Temple and Schur bounds for Fe₄ as a butterfly

All 4 sites are Fe³⁺ (s = 5/2). H = Σ J Sᵢ·Sⱼ over 5 bonds (model values, cm⁻¹):
J = 50 on 2–3, 2–4
J = 20 on 1–2, 1–4
J = 15 on 1–3
Bound E(S), the lowest energy of total spin S, and find the ground state's spin.

Bounds are rounded outwards (lower ones down, upper ones up), and the squared elements w and the terms of Schur's sum are rounded up. Errors and differences come from the printed numbers.

With S(…) summing spins, H is H₀ = 50 S₂·S(3,4) + 20 S₁·S(2,3,4) plus V = −5 S₁·S₃. If S(3,4) and S(2,3,4) have spins a and b, H₀ has Kambe's levels ε = −25 a(a+1) + 15 b(b+1) + 10 S(S+1) − 306.25. Also −5 S₁·S₃ ≥ −5×(5/2)×(5/2) = −31.25.

By Weyl, a sector's nth level is at least its nth ε − 31.25; ρ is this bound for n = 2. Its first Kambe state has ⟨H⟩ = η ≥ E, where each bond of V adds J × projection factors × the dot product of the groups it joins. V's squared elements w to other states follow from 6j symbols, and only nonzero ones are listed. Temple gives E ≥ η − Σw/(ρ − η) if η < ρ. The Schur complement gives E ≥ L if L < ρ and Σ w/(ε − 31.25 − L) ≤ η − L.

S = 0, 6 multiplets: (a, b) = (5, 5/2) at ε = −925, (4, 5/2) at −675, (3, 5/2) at −475, (2, 5/2) at −325, …
  η = −925 − 5×(6/7)×(−35/4) = −887.5, and ρ = −706.25.
  To (4, 5/2) at −675: w = 5²×275/144 < 47.7431
  Temple: E ≥ −887.5 − 47.7431/181.25 ≥ −887.764.
  Schur: L = −887.764 works, as 47.7431/181.514 ≤ 0.263028 ≤ 0.264.

S = 1, 15 multiplets: (a, b) = (5, 5/2) at ε = −905, (5, 7/2) at −800, (4, 3/2) at −730, (4, 5/2) at −655, …
  η = −905 − 5×(6/7)×(−31/4) = −12205/14, between −871.78572 and −871.78571, and ρ = −831.25.
  To (5, 7/2) at −800: w = 5²×75/98 < 19.133
  To (4, 3/2) at −730: w = 5²×77/54 < 35.649
  To (4, 5/2) at −655: w = 5²×10571/7056 < 37.454
  To (4, 7/2) at −550: w = 5²×25/2646 < 0.23621
  Temple: E ≥ −871.78572 − 92.47221/40.53571 ≥ −874.067.
  Schur: L = −872.768 works, as 19.133/41.518 + 35.649/111.518 + 37.454/186.518 + 0.23621/291.518 ≤ 0.46084 + 0.31968 + 0.20081 + 0.00082 = 0.98215 ≤ 0.98228.

S = 2, 21 multiplets: (a, b) = (5, 5/2) at ε = −865, (5, 7/2) at −760, (4, 3/2) at −690, (5, 9/2) at −625, …
  η = −865 − 5×(6/7)×(−23/4) = −11765/14, between −840.3572 and −840.3571, and ρ = −791.25.
  To (5, 7/2) at −760: w = 5²×405/196 < 51.66
  To (4, 3/2) at −690: w = 5²×11/3 < 91.67
  To (4, 5/2) at −615: w = 5²×5819/7056 < 20.62
  To (4, 7/2) at −510: w = 5²×5/196 < 0.6378
  Temple: E ≥ −840.3572 − 164.5878/49.1071 ≥ −843.709.
  Schur: L = −842.236 works, as 51.66/50.986 + 91.67/120.986 + 20.62/195.986 + 0.6378/300.986 ≤ 1.0133 + 0.7577 + 0.1053 + 0.0022 = 1.8785 ≤ 1.8788.

Diagonalization certifies −887.701168 ≤ E(0) ≤ −887.701167. Errors from that upper end, relative to η − E ≈ −887.5 + 887.701167 = 0.201167, with Schur and Ritz keeping the lowest Kambe states exactly:
  Weyl: ≥ −956.25 (34076%)
  Temple: ≥ −887.764 (31%)
  1 state: ≥ −887.764 (31%), ≤ −887.5 (100%)
  2 states: ≥ −887.701206 (0.019%), ≤ −887.70085 (0.16%)
With the true second level, about −650.635, in place of ρ, Temple's formula would give −887.5 − 47.7431/236.865 ≈ −887.70156, an error of 0.20%.

For other spins Weyl gives E(3) ≥ −836.25 from (5, 5/2), E(4) ≥ −756.25 from (5, 5/2), E(5) ≥ −656.25 from (5, 5/2), and no less for the rest. So S = 0 is lowest, by between −872.768 + 887.701167 = 14.933167 and −871.78571 + 887.701168 = 15.915458 cm⁻¹.